Weighted cluster bounds for the t–J model on the rectangular lattice at n = 4/5

Spin-½ electrons move on an infinite two-dimensional lattice, and the operators c are projected so that no site is doubly occupied. The bond vectors, in the lattice basis, are of two types:
  α (chains): (1,0), with t = 1, J = 0.5
  β (between chains): (0,1), with t = 0.7, J = 0.24
Each site has four bonds.

  H = Σ_bonds [−t T_ij + J(S_i·S_j − (1/4) n_i n_j)],

with T_ij = Σ_σ (c†_iσ c_jσ + h.c.), n_i = n_i↑ + n_i↓ and S_i the spin at i. There are n = 4/5 electrons per site, and e is the ground-state energy per site. How well do clusters of 2 to 10 sites bound e from below?

Bounds are rounded outwards (lower ones down, upper ones up). Unless stated otherwise, gaps and percentages come from the printed numbers.

Single bonds. Sharing each site's terms equally among its bonds writes H − μ Σ n_i, with μ = 2, as a sum of two-site operators h.
  α, 1 per cell: h = −T_12 + 0.5 S_1·S_2 − 0.125 n_1 n_2 − 0.5(n_1 + n_2). With N = 0 to 2 electrons the lowest levels are 0, −1.5 and −1.5.
  β, 1 per cell: h = −0.7 T_12 + 0.24 S_1·S_2 − 0.06 n_1 n_2 − 0.5(n_1 + n_2). The levels are 0, −1.2 and −1.24.
A cell has ⟨Σ n_i⟩ = 0.8, so e ≥ −1.5 − 1.24 + 2 × 0.8 = −1.1400.

Upper bounds come from trial states. Uncorrelated sites, filled at random, have energy −0.1184. A Fermi sea with one fixed spin direction on each site in a quadrupled cell (a net spin of 0.15 per site, densities that differ by up to 0.44 on equivalent sites) gives e ≤ −0.5190. Separate strips holding 7/8 of the bonds, in matrix-product states of bond dimension 120, give e ≤ −0.6655. A gap is the distance from a lower bound to −0.6655, relative to the energy −0.1184 + 0.6655 = 0.5471 gained over the uncorrelated sites.

Anderson's clusters. Averaging a ground state over the lattice's symmetries keeps its energy and gives equivalent terms equal means. So if a cluster operator h has the same total coefficient, for each type of term, as one cell of H − μ Σ n_i, then e − 0.8μ = ⟨h⟩, which is at least the lowest level λ of h over all sectors of particle number and Sᶻ. Each bound has its own best μ, and a cluster's means refer to a mixture of the lowest states of h with the right density. The table gives the lower bound on e when each total is shared equally, and when the shares are optimized. Sites are named by position, so 10 is the site at (1,0).
row | sites | shape | bonds | largest sector | equal weights | optimized | gap | seconds
(a) | 00 01 10 | path | 1α 1β | 6 | −1.0763 | −1.0627 | 73% | <0.1
(b) | 00 01 10 11 | 4-ring | 2α 2β | 12 | −0.9133 | −0.9133 | 45% | <0.1
(c) | 01 10 11 21 | star | 2α 1β | 12 | −1.0203 | −0.9423 | 51% | <0.1
(d) | 00 01 10 11 20 | 4-ring, one dangling site | 3α 2β | 30 | −0.9009 | −0.8669 | 37% | <0.1
(e) | 01 10 11 12 21 | star | 2α 2β | 30 | −1.0202 | −0.9100 | 45% | <0.1
(f) | 00 01 10 11 20 21 | two 4-rings | 4α 3β | 90 | −0.8427 | −0.8302 | 30% | <0.1
(g) | 01 02 10 11 12 21 | 4-ring, two dangling sites | 3α 3β | 90 | −0.9205 | −0.8494 | 34% | 0.2
(h) | 00 01 10 11 20 21 30 | two 4-rings, one dangling site | 5α 3β | 210 | −0.8582 | −0.8235 | 29% | 0.4
(i) | 00 01 02 10 11 12 21 | two 4-rings, one dangling site | 4α 4β | 210 | −0.8880 | −0.8310 | 30% | 0.3
(j) | 00 01 10 11 20 21 30 31 | three 4-rings | 6α 4β | 560 | −0.8293 | −0.8095 | 26% | 0.4
(k) | 01 10 11 12 20 21 22 31 | two 4-rings, two dangling sites | 5α 4β | 560 | −0.8802 | −0.8107 | 27% | 0.5
(l) | 00 01 02 10 11 12 20 21 22 | four 4-rings | 6α 6β | 1680 | −0.8214 | −0.7970 | 24% | 0.9
(m) | 01 02 10 11 12 20 21 22 31 | three 4-rings, one dangling site | 6α 5β | 1680 | −0.8495 | −0.7987 | 24% | 6
(n) | 00 01 10 11 20 21 30 31 40 41 | four 4-rings | 8α 5β | 4200 | −0.8180 | −0.7959 | 24% | 3
(o) | 01 02 10 11 12 13 20 21 22 31 | three 4-rings, two dangling sites | 6α 6β | 4200 | −0.8672 | −0.7977 | 24% | 28
With equal weights (e), (g), (h), (i), (k), (m) and (o) each lose to some smaller cluster. Optimized, (j) with 8 sites beats every equal-weight row.

Number the sites as listed, from 1. Row (a) has bonds α 13, β 12. Its optimized weights, at μ = 2.38, round to
  h = −T_13 − 0.7 T_12 + 0.5 S_1·S_3 + 0.24 S_1·S_2 − 0.125 n_1 n_3 − 0.06 n_1 n_2 − 1.11 n_1 − 0.62 n_2 − 0.65 n_3.
With 0, 1, 2, … electrons the lowest levels are about 0.00, −2.12, −2.967, −2.967. The proved minimum gives e ≥ −2.9667 + 2.38 × 0.8 = −1.0627.

Row (d) has bonds α 13 24 35, β 12 34. Its optimized weights, at μ = 1.79, round to
  h = −0.39 T_13 − 0.38 T_24 − 0.23 T_35 − 0.27 T_12 − 0.43 T_34 + 0.23 S_1·S_3 + 0.08 S_2·S_4 + 0.19 S_3·S_5 + 0.11 S_1·S_2 + 0.13 S_3·S_4 − 0.17 n_1 n_3 − 0.05 n_2 n_4 + 0.095 n_3 n_5 + 0.04 n_1 n_2 − 0.1 n_3 n_4 − 0.3 n_1 − 0.42 n_2 − 0.45 n_3 − 0.4 n_4 − 0.22 n_5.
The levels are about 0.00, −1.16, −1.97, −2.22, −2.300, −2.295. The proved minimum gives e ≥ −2.3003 + 1.79 × 0.8 = −0.8683. A separate certificate, not shown, has less rounded coefficients, and its own minimum over all particle numbers gives −0.8669.

Row (f) has bonds α 13 24 35 46, β 12 34 56. Its optimized weights, at μ = 1.52, round to
  h = −(T_13 + T_24 + T_35 + T_46)/4 − 0.3(T_12 + T_56)/2 − 0.4 T_34 + 0.5(S_1·S_3 + S_2·S_4 + S_3·S_5 + S_4·S_6)/4 + 0.22(S_1·S_2 + S_5·S_6)/2 + 0.02 S_3·S_4 − 0.125(n_1 n_3 + n_2 n_4 + n_3 n_5 + n_4 n_6)/4 − 0.03(n_1 n_2 + n_5 n_6)/2 − 0.03 n_3 n_4 − 0.67(n_1 + n_2 + n_5 + n_6)/4 − 0.85(n_3 + n_4)/2.
The levels are about 0.00, −1.01, −1.59, −1.86, −2.046, −2.046, −2.046. The proved minimum gives e ≥ −2.0463 + 1.52 × 0.8 = −0.8303. A separate certificate with less rounded coefficients gives −0.8302.

Row (l) has bonds α 14 25 36 47 58 69, β 12 23 45 56 78 89. In its certificate, at μ = 1.26, h is the sum over rows of the coefficient times the average of the operators.
operators | equal share | mean at equal shares (uncertified) | optimized coefficient, rounded
T_ij on α bonds, total −1:
  T_14, T_36, T_47, T_69 | 2/3 | 0.33 | −0.47
  T_25, T_58 | 1/3 | 0.39 | −0.53
T_ij on β bonds, total −0.7:
  T_12, T_23, T_78, T_89 | 2/3 | 0.33 | −0.32
  T_45, T_56 | 1/3 | 0.20 | −0.38
S_i·S_j on α bonds, total 0.5:
  S_1·S_4, S_3·S_6, S_4·S_7, S_6·S_9 | 2/3 | −0.32 | 0.18
  S_2·S_5, S_5·S_8 | 1/3 | −0.19 | 0.32
n_i n_j on α bonds, total −0.125:
  n_1 n_4, n_3 n_6, n_4 n_7, n_6 n_9 | 2/3 | 0.64 | −0.1
  n_2 n_5, n_5 n_8 | 1/3 | 0.55 | −0.025
S_i·S_j on β bonds, total 0.24:
  S_1·S_2, S_2·S_3, S_7·S_8, S_8·S_9 | 2/3 | −0.12 | 0.11
  S_4·S_5, S_5·S_6 | 1/3 | −0.01 | 0.13
n_i n_j on β bonds, total −0.06:
  n_1 n_2, n_2 n_3, n_7 n_8, n_8 n_9 | 2/3 | 0.60 | 0.03
  n_4 n_5, n_5 n_6 | 1/3 | 0.59 | −0.09
n_i, total −1.26:
  n_1, n_3, n_7, n_9 | 4/9 | 0.83 | −0.3
  n_2, n_8 | 2/9 | 0.76 | −0.39
  n_4, n_6 | 2/9 | 0.80 | −0.25
  n_5 | 1/9 | 0.76 | −0.32
The levels are about 0.00, −0.74, −1.17, −1.42, −1.60, −1.73, −1.805, −1.805, −1.804, −1.74. The proved minimum gives e ≥ −1.8054 + 1.26 × 0.8 = −0.7974. A separate certificate with less rounded coefficients gives −0.7970. Equal weights let ⟨T_12⟩ exceed ⟨T_45⟩ by 0.13, and the optimum brings both to about 0.23.

Reweighting (l) gains 0.0244, or 16% of its gap at equal weights. By the unrounded bounds of separate runs, reweighting only S_i·S_j gives 38% of that gain, only T_ij gives 19%, only n_i gives 12% and only n_i n_j gives 4%. Reweighting all but S_i·S_j gives 83%, all but T_ij gives 61%, all but n_i gives 94% and all but n_i n_j gives over 99%.

The gap 0.1315 of (l) splits among the terms of H by the difference of their uncertified means:
term | coefficient per site | mean in the bound | in the best trial state | part of the gap
T_ij on α bonds | −1 | 0.3575 | 0.3159 | 0.0416
T_ij on β bonds | −0.7 | 0.2331 | 0.1458 | 0.0611
S_i·S_j on α bonds | 0.5 | −0.3036 | −0.2308 | 0.0364
n_i n_j on α bonds | −0.125 | 0.6098 | 0.6148 | −0.0006
S_i·S_j on β bonds | 0.24 | −0.0452 | −0.0724 | −0.0065
n_i n_j on β bonds | −0.06 | 0.6243 | 0.6343 | −0.0006
These approximate parts add up to 0.1314.

Result: −0.7959 ≤ e ≤ −0.6655, a gap of 24%. The lower bound comes from row (n), by a separate certificate that is not shown. The best mean-field energy found, −0.5190, is too high by 0.1465 to 0.2769.